Two bosons and an impurity in a one-dimensional trap

Two identical bosons A of mass 1 and an atom B of mass 6 move on a continuous line, each in a harmonic trap with ħ = ω = 1. Pairs repel by gδ(x − x′), with g(AA) = 10 and g(AB) = 2. E is the lowest level of odd parity of the internal motion, without the centre of mass's ½.

Bounds are rounded outwards (lower ones down, upper ones up). Gaps come from the printed numbers.

In mass-scaled coordinates this is a plane oscillator, where a pair of reduced mass μ makes a δ line of strength γ = g√μ: 10√(1/2) = 7.0711 for AA and 2√(6/7) = 1.8516 for AB. Each ordering fills a wedge of angle φ, with cos²φ = (1/2) × (6/7)/1² = 3/7 (49.107°) for AAB and cos²φ = (6/7) × (6/7)/6² = 1/49 (81.787°) for ABA. Free levels are 2, 4, 4, 6, 6, 6, 8, 8, …, and hard cores on all three pairs give 1 + 180°/49.107° in AAB, so 2 ≤ E ≤ 4.666.

In the free state with (1, 0) quanta along and across AA, √π V = 7.0711 + 2 × 1.8516 × 3/7 ≈ 8.658, so first order estimates 2 + 8.658/√π = 6.885, beyond even the hard-core value.

Weinstein weakens each line by letting it act on only n Hermite modes. With G their free resolvent, each negative eigenvalue of 1/γ + G(ε) is a level lifted above ε. Take ε = 3.42 and the mode x exp(−x²/2), which leaves 1.92 for the motion across. On one line G = Γ(−0.71)/2Γ(−0.21) = 0.38997. Between lines whose directions differ by θ, √π G = Σⱼ C(2j, j) 4⁻ʲ cos²ʲ⁻¹θ (cos²θ − 2j sin²θ)/(2j + 2 − ε):
AA and AB, θ = 49.107°: √(3/7) × [−1/1.42 − (5/14)/0.58 − (117/392)/2.58 − (135/784)/4.58 − 0.0892/6.58 + …], so the whole series gives G = −0.55226
AB and the other AB, θ = 180° − 81.787°: −√(1/49) × [−1/1.42 − (95/98)/0.58 − (573/19208)/2.58 − 0.000762/4.58 − 1.82×10⁻⁵/6.58 + …], so G = 0.19241.
On AA and the normalized sum of the AB modes (whose coupling to AA gains √2), 1/γ + G = [[0.14142 + 0.38997, −0.78101], [−0.78101, 0.54006 + 0.38997 + 0.19241]], with eigenvalues −0.0081 and 1.66. Of one free level under 3.42, none can stay, so E ≥ 3.42. At 3.47, [[0.593, −0.800], [−0.800, 1.195]] lifts zero of one, too few.

Rayleigh–Ritz with polynomials in each wedge's polar coordinates gives upper bounds. Gaps are relative to the shift from 2, about 1.71.
n | trial functions | lower | upper | gap | time
1 | 4 | 3.42 | 4.45 | 60% | 80 ms
2 | 12 | 3.694 | 3.735 | 2.4% | 80 ms
4 | 40 | 3.70449 | 3.70526 | 0.045% | 90 ms
8 | 84 | 3.705169 | 3.705255 | 0.0050% | 0.13 s
16 | 180 | 3.705242 | 3.705255 | 0.00076% | 0.22 s
32 | 288 | 3.7052523 | 3.7052542 | 0.00011% | 0.54 s
So 3.7052523 ≤ E ≤ 3.7052542. Eight modes give 2.466 without AA (whose trial ⟨V⟩ is 0.214) and 2.850 without AB (whose trial ⟨V⟩ is 0.449).

The same methods enclose the other low levels of this symmetry.
level | free | bounds (lower at n = 8) | all cores hard
second | 4 | [4.983833, 4.983835] | 1 + 360°/81.787° ≈ 5.402 in ABA
third | 4 | [5.60663, 5.60703] | 3 + 180°/49.107° ≈ 6.665 in AAB
fourth | 6 | [6.940749, 6.940751] | 3 + 360°/81.787° ≈ 7.402 in ABA
fifth | 6 | [7.287440, 7.287450] | 1 + 360°/49.107° ≈ 8.331 in AAB
sixth | 6 | [7.5289, 7.5301] | 5 + 180°/49.107° ≈ 8.665 in AAB

Scaling all couplings:
g(AA), g(AB) | lower at n = 16 | upper
1, 0.2 | 2.4071558 | 2.4071565
5, 1 | 3.2381609 | 3.2381699
20, 4 | 4.1167810 | 4.1167890
100, 20 | 4.5578064 | 4.5578079